An electron in a layer with a Coulomb-like wall potential and an electric field: hypervirial bounds

In effective atomic units, H = −½ d²/dz² − 1/z + 0.25z acts in the 1D continuum region 0 < z < 4, with ψ = 0 on both walls. The electric force is 0.25, towards the left wall. Use moments of the density to locate E, the lowest level, and its force on the wall at z = R = 4, meaning −∂E/∂R at fixed potential.

Bounds, including intermediate ones, are rounded outwards (lower ones down, upper ones up). Gaps come from the printed numbers.

With z = 4x and e = 32E, u = ψ obeys −u″ + Qu = eu, where Q = −8/x + 32x. Let ∫u² dx = 1 and w = u′(1)². For g(0) = 0, the commutator with g∂ + ∂g gives ⟨Dg⟩ = g(1)w, where Dg = ½g‴ + 2(e − Q)g′ − Q′g. So
  g = x: w = 2e + 8⟨1/x⟩ − 96⟨x⟩
  g = x²: w = 4e⟨x⟩ + 24 − 160⟨x²⟩
  g = x³: w = 6e⟨x²⟩ + 3 + 40⟨x⟩ − 224⟨x³⟩
  g = x⁴: w = 8e⟨x³⟩ + 12⟨x⟩ + 56⟨x²⟩ − 288⟨x⁴⟩
  g = x⁵: w = 10e⟨x⁴⟩ + 30⟨x²⟩ + 72⟨x³⟩ − 352⟨x⁵⟩
  g = x⁶: w = 12e⟨x⁵⟩ + 60⟨x³⟩ + 88⟨x⁴⟩ − 416⟨x⁶⟩
  g = x⁷: w = 14e⟨x⁶⟩ + 105⟨x⁴⟩ + 104⟨x⁵⟩ − 480⟨x⁷⟩
  g = x⁸: w = 16e⟨x⁷⟩ + 168⟨x⁵⟩ + 120⟨x⁶⟩ − 544⟨x⁸⟩
If Dg > 0 inside and g(1) ≤ 0, the two sides have opposite signs, so no level has that e. Dg is linear in e, so checking two energies excludes all between. The windows below are placed knowing the levels, from local-energy bounds.

The term 0.25z is at least 0. Removing the wall at z = 4 lowers every level, to the Coulomb level n = 1, so E ≥ −1²/(2·1²) = −0.5000. The search therefore starts at e = −16.

g = 3x − 62x² + 316x³ − 784x⁴ + 1062x⁵ − 757x⁶ + 222x⁷ has g(1) = 0 and
  x·Dg = e(6x − 248x² + 1896x³ − 6272x⁴ + 10620x⁵ − 9084x⁶ + 3108x⁷) + 24 − 540x + 2944x² − 2124x³ − 39740x⁴ + 182486x⁵ − 350736x⁶ + 314912x⁷ − 106560x⁸.
At e = −16 that is 24 − 636x + 6912x² − 32460x³ + 60612x⁴ + 12566x⁵ − 205392x⁶ + 265184x⁷ − 106560x⁸, which stays above 1 on 0 < x < 1, coming closest near x = 0.35.
At e = −11 that is 24 − 606x + 5672x² − 22980x³ + 29252x⁴ + 65666x⁵ − 250812x⁶ + 280724x⁷ − 106560x⁸, which stays above 0.28 on 0 < x < 1, coming closest near x = 0.30.
This excludes −16 ≤ e ≤ −11.

g = 2x − 65x² + 388x³ − 1125x⁴ + 1871x⁵ − 1831x⁶ + 983x⁷ − 225x⁸ has g(1) = −2 and
  x·Dg = e(4x − 260x² + 2328x³ − 9000x⁴ + 18710x⁵ − 21972x⁶ + 13762x⁷ − 3600x⁸) + 16 − 396x + 1828x² + 3530x³ − 62060x⁴ + 266087x⁵ − 594160x⁶ + 734696x⁷ − 471840x⁸ + 122400x⁹.
At e = −11 that is 16 − 440x + 4688x² − 22078x³ + 36940x⁴ + 60277x⁵ − 352468x⁶ + 583314x⁷ − 432240x⁸ + 122400x⁹, which stays above 0.14 on 0 < x < 1, coming closest near x = 0.32.
At e = −10 that is 16 − 436x + 4428x² − 19750x³ + 27940x⁴ + 78987x⁵ − 374440x⁶ + 597076x⁷ − 435840x⁸ + 122400x⁹, which stays above 0.13 on 0 < x < 1, coming closest near x = 0.11.
This excludes −11 ≤ e ≤ −10.

g = x − 99x² + 783x³ − 2531x⁴ + 4312x⁵ − 4107x⁶ + 2071x⁷ − 430x⁸ has g(1) = 0 and
  x·Dg = e(2x − 396x² + 4698x³ − 20248x⁴ + 43120x⁵ − 49284x⁶ + 28994x⁷ − 6880x⁸) + 8 − 27x + 852x² + 3464x³ − 111348x⁴ + 584967x⁵ − 1374680x⁶ + 1656912x⁷ − 994080x⁸ + 233920x⁹.
At e = 5 that is 8 − 17x − 1128x² + 26954x³ − 212588x⁴ + 800567x⁵ − 1621100x⁶ + 1801882x⁷ − 1028480x⁸ + 233920x⁹, which stays above 0.17 on 0 < x < 1, coming closest near x = 0.36.
At e = 8 that is 8 − 11x − 2316x² + 41048x³ − 273332x⁴ + 929927x⁵ − 1768952x⁶ + 1888864x⁷ − 1049120x⁸ + 233920x⁹, which stays above 0.68 on 0 < x < 1, coming closest near x = 0.63.
This excludes 5 ≤ e ≤ 8.

Local-energy bounds show that the lowest level is the only one between e = −10 and 5, with the next Δ ≈ 36.2 higher. For each degree of g, linear programs extend chains of excluded windows inwards from those two values until the steps become small, each aimed part of the way to the known level and checked exactly. On what is left, any g with g(1) = 1 puts w between the extremes of Dg.
degree | new windows | e ≥ | e ≤ | gap/Δ | w ≥ | w ≤ | seconds
4 | 0 | −10 | 5 | 0.41 | 0.0 | 6.8 | 0.06
6 | 0 | −10 | 5 | 0.41 | 0.0 | 4.0 | 0.08
8 | 5 | −10 | 2 | 0.33 | 0.0 | 2.2 | 0.2
10 | 18 | −7.1 | −3.8 | 0.091 | 0.61 | 1.10 | 0.5
12 | 20 | −6.4 | −4.8 | 0.044 | 0.74 | 0.94 | 0.6
14 | 16 | −6.2 | −5.0 | 0.033 | 0.77 | 0.91 | 0.7
16 | 2 | −6.09 | −5.10 | 0.027 | 0.78 | 0.90 | 0.3
The best of these give −0.191 ≤ E ≤ −0.159, and the force w/(2R³) = w/128 lies between 0.00609 and 0.00704.

The eigenfunction has e ≈ −5.567, ⟨1/x⟩ ≈ 4.947, ⟨x⟩ ≈ 0.2875 and ⟨x²⟩ ≈ 0.1047 (uncertified), so the first relation reads w ≈ −11.134 + 39.576 − 27.600 ≈ 0.84.